7 repelling beads joined by 6 springs into a chain of 7

Classical beads a to g move in a plane. Each of the springs ab, bc, cd, de, ef, fg has the energy r²/2, and each of the 21 pairs of beads adds 1/r, r being their distance. Springs can cross. Enclose the lowest energy E₀.

Bounds are rounded outwards (lower ones down, upper ones up), and the best c down. Gaps come from the printed bounds.

For any w > 0, 1/r ≥ m(w) − wr²/2 with m = (3/2)w^(1/3), and equality at w = 1/r³. Giving each pair a weight w leaves Σ m(w) plus a quadratic form in the positions, with the matrix Ω = L − L(w), where L is the springs' graph Laplacian and L(w) that of the weights. So Ω ⪰ 0 proves E₀ ≥ Σ m(w).

Equal weights. The degrees are 1, 2, 2, 2, 2, 2, 1, and det(λ − L) = λ(λ³ − 5λ² + 6λ − 1)(λ³ − 7λ² + 14λ − 7). Its lowest nonzero root, 0.19806, must cover the eigenvalue 7w of L(w), so w = 0.02829 (rounded down) and E₀ ≥ 9.59.

Paths. There are 6, 5, 4, 3, 2, 1 pairs at graph distances D = 1, 2, 3, 4, 5, 6. Try w = c/D³. By Cauchy–Schwarz a pair's r² is at most D times the sum of r² along a shortest path, so it loads each spring there by c/D², shared equally among such paths. The loads, divided by c, are
cd de: 1 + 2/4 + 3/9 + 3/16 + 2/25 + 1/36 = 2.1286
bc ef: 1 + 2/4 + 2/9 + 2/16 + 2/25 + 1/36 = 1.955
ab fg: 1 + 1/4 + 1/9 + 1/16 + 1/25 + 1/36 = 1.4914
Loads up to 1 keep Ω ⪰ 0, so c ≈ 0.4698. The unrounded c gives m ≈ 1.1661, 0.5830, 0.3887, 0.2915, 0.2332, 0.1943 and E₀ ≥ 13.00. Testing Ω directly allows c = 0.5076, for 13.34.

Free weights. E is convex in the Gram matrix of the beads, so its minimum in 6 dimensions is easy to find, and its unrounded distances give the best w, here rounded down.
pairs | D | r | w | m
ab fg | 1 | 1.125 | 0.702 | 1.33312
bc ef | 1 | 1.255 | 0.505 | 1.19451
cd de | 1 | 1.296 | 0.459 | 1.15708
ac eg | 2 | 2.380 | 0.0741 | 0.63003
bd df | 2 | 2.551 | 0.0602 | 0.58788
ce | 2 | 2.592 | 0.0574 | 0.57862
ad dg | 3 | 3.676 | 0.0201 | 0.40784
be cf | 3 | 3.847 | 0.0175 | 0.38944
ae cg | 4 | 4.973 | 0.00813 | 0.30162
bf | 4 | 5.103 | 0.00752 | 0.29388
af bg | 5 | 6.228 | 0.00413 | 0.24066
ag | 6 | 7.353 | 0.00251 | 0.20385
Ω has the diagonal 0.189, 0.704, 0.879, 0.921, 0.879, 0.704, 0.189, and exact elimination finds only the positive pivots 0.189, 0.234, 0.238, 0.211, 0.143, 0.006. So E₀ ≥ 13.5607. Weights of 14 digits (<0.01 s) give 13.564432, and with the best of 150 descents in 2D,
13.564432 ≤ E₀ ≤ 13.564433.

Relative to the upper bound, the gap is 29% with equal weights, 4.2% with paths, 1.7% with the best c and under 0.0001% with free weights. The relaxed optimum spans 1 dimension (numerically), with Σx² = 43.4 along its principal axis. In a ground state the form ½ Σ Ω_ij x_i·x_j of the 14-digit weights can't exceed their gap, 1×10⁻⁶. Past its lowest 2, the eigenvalues of that Ω exceed 0.099, so the squared distances from a line sum to at most 3×10⁻⁵.